Bottom of the lowest band, from local energies, in a square lattice with plane group p4gm

A particle in the infinite continuum has H = −∇² + V, where

V = 4 C₁ − 2.5 C₂ − 1.5 C₃
C₁ = cos x cos y
C₂ = cos 2x + cos 2y
C₃ = sin 3x sin 2y − sin 2x sin 3y

Lengths are in units of a/2π and energies of (2πħ/a)²/2m, for a square of side a. Reciprocal vectors G = (h, j) have integer entries, and |G|² = h² + j². Bound the least energy E₀, which is measured from V's mean.

Bounds are rounded outwards (lower ones down, upper ones up). Percentages come from the printed numbers.

Term by term V ≥ −(4×1 + 2.5×2 + 1.5×2) = −12, and subdividing the cell proves V ≥ v = −9.13. To improve on E₀ ≥ −9.13, write H = (∇ + ∇S)†·(∇ + ∇S) + ε, with S real and periodic. Here ε = V + ∇²S − |∇S|² is the local energy of exp(−S). The first term is nonnegative and annihilates exp(−S), so min ε ≤ E₀ ≤ max ε (Barta).

Build S from C₁, C₂ and C₃. Each symmetrized wave C below has −∇²C = tC, so its coefficient in ∇Cᵢ·∇Cⱼ is that in CᵢCⱼ times (tᵢ + tⱼ − t)/2.

wave | t | size at most
C₁ | 2 | 1
C₂ | 4 | 2
C₃ | 13 | 2
C₄ = sin 2x sin y − sin x sin 2y | 5 | 2
C₅ = cos 2x cos 2y | 8 | 1
C₆ = cos 3x cos y + cos x cos 3y | 10 | 2
C₇ = cos 4x + cos 4y | 16 | 2
C₈ = sin 4x sin y − sin x sin 4y | 17 | 2
C₉ = sin 4x sin 3y − sin 3x sin 4y | 25 | 2
C₁₀ = cos 5x cos y + cos x cos 5y | 26 | 2
C₁₁ = sin 5x sin 2y − sin 2x sin 5y | 29 | 2
C₁₂ = cos 6x + cos 6y | 36 | 2
C₁₃ = cos 5x cos 5y | 50 | 1
C₁₄ = cos 6x cos 4y + cos 4x cos 6y | 52 | 2

C₁² = 1/4 + (1/4) C₂ + (1/4) C₅, so |∇C₁|² = 1/2 − (1/2) C₅
C₁C₂ = C₁ + (1/2) C₆, so ∇C₁·∇C₂ = 2 C₁ − C₆
C₁C₃ = (1/4) C₄ − (1/4) C₃ + (1/4) C₈ + (1/4) C₉, so ∇C₁·∇C₃ = (5/4) C₄ − (1/4) C₃ − (1/4) C₈ − (5/4) C₉
C₂² = 1 + 2 C₅ + (1/2) C₇, so |∇C₂|² = 4 − 2 C₇
C₂C₃ = −(1/2) C₄ − (1/2) C₉ + (1/2) C₁₁, so ∇C₂·∇C₃ = −3 C₄ + 2 C₉ − 3 C₁₁
C₃² = 1/2 − (1/2) C₁ − (1/4) C₇ + (1/2) C₁₀ − (1/4) C₁₂ − (1/2) C₁₃ + (1/4) C₁₄, so |∇C₃|² = 13/2 − 6 C₁ − (5/4) C₇ + (5/4) C₁₂ + 6 C₁₃ − (13/4) C₁₄

For S = s₁C₁ + s₂C₂ + s₃C₃, ε has mean −0.5 s₁² − 4 s₂² − 6.5 s₃², and its terms include C₁ times 4 − 2 s₁ − 4 s₁s₂ + 6 s₃², C₂ times −2.5 − 4 s₂ and C₃ times −1.5 − 13 s₃ + 0.5 s₁s₃.

The coefficients 2, −0.625 and −3/26 would make ∇²S cancel V. Tuned for a term-by-term estimate, S = −0.27 C₂ − 0.11 C₃ gives
ε = −0.37025 + 4.0726 C₁ − 1.42 C₂ − 0.07 C₃ + 0.1782 C₄ + 0.160925 C₇ − 0.1188 C₉ + 0.1782 C₁₁ − 0.015125 C₁₂ − 0.0726 C₁₃ + 0.039325 C₁₄.
The waves add up to at most 8.507 in size, so E₀ ≥ −8.88.

Tuned for the true minimum, S = 1.8 C₁ − 0.09 C₂ − 0.08 C₃ gives
ε = −1.694 + 1.0864 C₁ − 2.14 C₂ − 0.532 C₃ + 0.4032 C₄ + 1.62 C₅ − 0.324 C₆ + 0.0242 C₇ − 0.072 C₈ − 0.3888 C₉ + 0.0432 C₁₁ − 0.008 C₁₂ − 0.0384 C₁₃ + 0.0208 C₁₄.
Subdivision proves −4.88 ≤ ε ≤ 4.4 everywhere.

Since min ε is concave in S, it can be maximized numerically, and then proved by subdivision. The listed waves join S in order of their terms' sizes in the last ε above. The shortfall is measured from the upper end of −4.31256 ≤ E₀ ≤ −4.31255, which Ritz's method and a Schur complement give in 452 fully symmetric functions (the ground state is positive, so it has that symmetry).

waves in S | rounded coefficients of C₁, C₂, C₃ | E₀ ≥ | relative shortfall | time
C₁, C₂ and C₃ | 1.8, −0.10, −0.08 | −4.85 | 12% | 40 ms
+ C₄, C₅ | 2.0, −0.20, −0.03 | −4.55 | 5.5% | 55 ms
+ C₆, C₈, C₉ | 2.3, −0.22, −0.04 | −4.378 | 1.5% | 0.2 s
+ C₇, C₁₀, C₁₁, C₁₂, C₁₃, C₁₄ | 1.7, −0.46, −0.05 | −4.359 | 1.1% | 1.2 s
+ 14 more from the previous row's ε | 2.5, −0.31, −0.05 | −4.3201 | 0.18% | 1.8 s

The dual of the first row minimizes the energy over densities subject only to the uncertainty relation ⟨−∇²⟩ ≥ ⟨C₁⟩²/⟨1/2 − (1/2) C₅⟩ and those for other mixtures of C₁, C₂ and C₃. These means are uncertified:

mean of | relaxed density | ground state
C₁ | −0.78 | −0.79
C₂ | 1.2 | 1.2
C₃ | 0.31 | 0.18
−∇² | 1.8 | 2.2

Second-order perturbation theory gives −4²×(1/4)/2 − 2.5²×1/4 − 1.5²×(1/2)/13 ≈ −3.649, which is provably too high, by about 15% of |E₀|.